Grand potential of free fermions on the rutile net at T = 1/2

The infinite rutile net has sites A to F in each cell (r₁,r₂,r₃). The bonds are A–B(1,0,0), A–C(0,−1,0), A–D, A–D(0,0,−1), A–E, A–E(0,0,−1), B–F, B–F(0,0,−1), C–F, C–F(0,0,−1), D–F(1,−1,0), E–F and their translates, where a bare letter means cell 0. Spinless fermions hop with the one-particle matrix h, whose elements are −1 on every bond, with site energies 0 on A, F and 2 on B, C, D, E measured from the chemical potential. With Boltzmann's constant 1, bound W = 2/3 − T ln 2 − Ω, where Ω is the grand potential per site.

Bounds are rounded outwards (lower ones down, upper ones up), and the gaps between them come from the printed numbers.

Over h's eigenvalues ε, Ω = ⟨ε⟩/2 − T⟨ln 2cosh(ε/2T)⟩. So W is the mean of g(x) = (1/2) ln cosh(√x) over the spectrum of x = h². As a sum of T ln(1 + x/ν²) over Matsubara frequencies ν, g has derivatives of alternating sign. The absolute entries of h map the site weights (7, 6, 6, 6, 6, 7) to (36, 33, 33, 33, 33, 36), at most 11/2 times as much, so x ≤ 121/4.

Summing the squares in a row of hᵏ gives the diagonal of h²ᵏ.
At A and F, h²: 6×1² = 6; h⁴: 6² + 8×2² + 8×1² = 76; h⁶: 4×13² + 3×12² + 2×4² + 4×3² + 18×2² + 24×1² = 1272.
At B, C, D and E, h²: 2² + 3×1² = 7; h⁴: 7² + 4×2² + 13×1² = 78; h⁶: 20² + 2×13² + 12² + 8² + 13×4² + 2×3² + 5×2² + 12×1² = 1204.

For k = 0, 1, …, the moments mₖ = ⟨xᵏ⟩ begin 1, 20/3, 232/3, 3680/3, 68752/3, 1406080/3, 30457600/3, 687250304/3. The means of (121/4 − x)xᵏ begin 283/12, 373/3, 3338/3, 42568/3, 224556, 4025440.

A Gauss, Radau or Lobatto rule replaces the spectrum by a few weighted nodes with the same moments up to order K, fixing none, one or both ends of x's range as nodes. The others are the roots of a polynomial that is orthogonal under the weight which vanishes at those ends. The rule integrates a Hermite interpolant of g, whose remainder has one sign, so rules with a node at 0 give lower bounds and the others upper bounds.
K = 1: Lobatto gives (283/363) g(0) + (80/363) g(121/4), so W ≥ 0.529.
   Gauss gives g(20/3), so W ≤ 0.948.
K = 2: Radau gives (37/87) g(0) + (50/87) g(58/5), so W ≥ 0.779.
   Radau gives 0.9442 g(1492/283) + 0.05583 g(121/4) ≈ 0.7615 + 0.1342, so W ≤ 0.896.
K = 3: Lobatto gives 0.3203 g(0) + 0.65225 g(3338/373) + 0.027427 g(121/4) ≈ 0 + 0.750 + 0.066, so W ≥ 0.816.
   Gauss, from the roots of 37x² − 800x + 2472, gives 0.7929 g(3.735) + 0.2071 g(17.89) ≈ 0.500 + 0.366, so W ≤ 0.866.
K = 4: Radau, from the roots of 103x² − 2715x + 12542, gives 0.1919 g(0) + 0.6804 g(5.973) + 0.1277 g(20.39) ≈ 0 + 0.598 + 0.244, so W ≥ 0.842.
   Radau, from the roots of 194069x² − 3533224x + 9471240, gives 0.7239 g(3.267) + 0.2646 g(14.94) + 0.01153 g(121/4) ≈ 0.413 + 0.420 + 0.028, so W ≤ 0.861.
K = 5: Lobatto, from the roots of 236781x² − 5459309x + 21833458, gives 0.1508 g(0) + 0.675441 g(5.14935) + 0.16754 g(17.907) + 0.006228 g(121/4) ≈ 0 + 0.53586 + 0.29644 + 0.01497, so W ≥ 0.8472.
   Gauss, from the roots of 10833x³ − 382520x² + 3415762x − 6478680, gives 0.5888 g(2.596) + 0.3358 g(10.26) + 0.07540 g(22.45) ≈ 0.2818 + 0.4217 + 0.1525, so W ≤ 0.8560.

Gaps are relative to the last row's midpoint, W ≈ 0.852, and some odd K are skipped.
K | W ≥ | W ≤ | gap/W
6 | 0.8505 | 0.8546 | 0.48%
7 | 0.8513 | 0.8534 | 0.25%
8 | 0.8519 | 0.8530 | 0.13%
10 | 0.85230 | 0.85257 | 0.032%
12 | 0.852424 | 0.852487 | 0.0074%
14 | 0.852455 | 0.852471 | 0.0019%
These rules and 14 exact moments took 1 s. The high-temperature series begins 5/3 − 29/9 + 368/27 − 73049/945 ≈ −65.23, with growing terms. Over a range of T, K = 8 gives:
T | W ≥ | W ≤
2 | 0.376263 | 0.376264
1 | 0.618582 | 0.618596
1/2 | 0.8519 | 0.8530
1/4 | 1.0045 | 1.0113
1/8 | 1.084 | 1.098

The derivatives of ½√x tanh(√x/2T) and of √x alternate too. At K = 14, the first gives the energy −0.47396 ≤ ⟨H − μN⟩ ≤ −0.47382 per site, hence for the entropy s = (⟨H − μN⟩ − Ω)/T, 0.11680 ≤ s ≤ 0.11712. The second gives −0.5138 ≤ Ω ≤ −0.5089 at T = 0.